Bounds from concavity in the Hubbard model on the diamond chain at n = 1/3

Spin-½ electrons move on an infinite one-dimensional lattice with sites A, B and C in each cell. Each cell's bonds, with the far end's cell offset in brackets, are A–B, A–C, B–A(1), C–A(1). Coordination numbers are 4 for A, and 2 for B and C.

  H = −Σ_bonds t T_ij + Σ_sites U d_i,

with T_ij = Σ_σ (c†_iσ c_jσ + h.c.), n_i = n_i↑ + n_i↓ and d_i = n_i↑ n_i↓. Here t = 1 and U = 4. There are n = 1/3 electrons per site, or 1 per cell, and e is the ground-state energy per site. What do energy bounds at other values of U prove about w = ⟨∂H/∂U⟩ per site, in any ground state at U = 4?

Bounds on e and w are rounded outwards (lower ones down, upper ones up). Gaps come from the printed numbers.

Here w = (1/3)⟨d_i on A⟩ + (2/3)⟨d_i on B and C⟩, averaged over equivalent terms. The ground state at U = 4 is a trial state at any other U, so e(U) ≤ e(4) + (U − 4)w. A lower bound at a larger U therefore limits w from below, and one at a smaller U from above.

Lower bounds come from Anderson's argument. In a symmetry-averaged state equivalent terms have equal means, so one cell of H − μ Σ n_i has the same mean as any cluster operator h with the same total coefficient for each type of term. That mean is at least the lowest level of h over all particle numbers. The equivalent sites are B ~ C. The coefficients are optimized on the sites A0 B0 C0 A1, and then on A0 B0 C0 A1 B1 C1 A2 B2, there with T_ij and S_i·S_j allowed on further pairs (S_i the spin at i), in 15 s a point. Sites are named by position, so B1 is site B of cell 1. Upper bounds are from matrix-product states of bond dimension up to 56. The gap between the two is given relative to the energy that the upper bound gains over uncorrelated sites, filled at random so as to minimize just the on-site terms. These have energy 0.

At U = 4, with sites numbered from 1 as listed, the coefficients on four sites, at μ = −2.16, round to
  h = −4(T_12 + T_13 + T_24 + T_34)/4 + 4(d_1 + d_4)/2 + 8(d_2 + d_3)/2 + 2.16(n_1 + n_4)/2 + 4.32(n_2 + n_3)/2.
With 0, 1, 2, … electrons the lowest levels are about 0.00, −0.452, −0.452, 1.22, 3.79, 6.73, 11.22, 17.82, 24.96. The proved minimum gives e ≥ [−0.4525 − 2.16]/3 ≥ −0.871.

At U = 8, the coefficients on four sites, at μ = −1.85, round to
  h = −4(T_12 + T_13 + T_24 + T_34)/4 + 8(d_1 + d_4)/2 + 16(d_2 + d_3)/2 + 1.85(n_1 + n_4)/2 + 3.7(n_2 + n_3)/2.
The levels are about 0.00, −0.665, −0.667, 1.20, 3.70, 8.46, 14.55, 24.54, 35.10. The proved minimum gives e ≥ [−0.6672 − 1.85]/3 ≥ −0.840. A separate certificate, not shown, has less rounded coefficients, and its own minimum over all particle numbers gives −0.839.

The table's other lower bounds, including all those on 8 sites, come from separate certificates that are not shown. Unless stated otherwise, what follows uses the better lower bound in each row.
U | lower bound, 4 sites | lower bound, 8 sites | upper bound | gap
0 | −0.943 | −0.882 | – | –
1 | −0.919 | −0.855 | – | –
2 | −0.899 | −0.835 | −0.799 | 4.5%
3 | −0.884 | −0.819 | – | –
4 | −0.871 | −0.806 | −0.770 | 4.7%
6 | −0.852 | −0.787 | – | –
8 | −0.839 | −0.774 | −0.738 | 4.9%
12 | −0.822 | −0.757 | – | –
16 | −0.812 | −0.747 | – | –

The chords from U = 4 are:
  to 0: w ≤ (−0.770 + 0.882)/4 ≤ 0.028
  to 1: w ≤ (−0.770 + 0.855)/3 ≤ 0.029
  to 2: w ≤ (−0.770 + 0.835)/2 ≤ 0.033
  to 3: w ≤ (−0.770 + 0.819) ≤ 0.049
  to 6: w ≥ (−0.787 + 0.770)/2 ≥ −0.009
  to 8: w ≥ (−0.774 + 0.770)/4 ≥ −0.001
  to 12: w ≥ (−0.757 + 0.770)/8 ≥ 0.001
  to 16: w ≥ (−0.747 + 0.770)/12 ≥ 0.001
So 0.001 ≤ w ≤ 0.028, from U = 16 and 0. The trial state has 0.012 (uncertified). With four sites the range is −0.004 to 0.044. The short chord to 6 is not the best, and over so small a step the gap 0.036 amounts to 0.018 in w.

At U = 2 the best chords go to 12 and 0: w ≥ (−0.757 + 0.799)/10 ≥ 0.004 and w ≤ (−0.799 + 0.882)/2 ≤ 0.042, against 0.019 in the trial state.
At U = 8 the best chords go to 16 and 2: w ≥ (−0.747 + 0.738)/8 ≥ −0.002 and w ≤ (−0.738 + 0.835)/6 ≤ 0.017, against 0.005 in the trial state.
These two ranges overlap, so they do not prove that w changes at all. Concavity also fills in the table: e(5) is at least the average of −0.806 and −0.787, so at least −0.797, and at most −0.770 + 1 × (0.028) ≤ −0.742.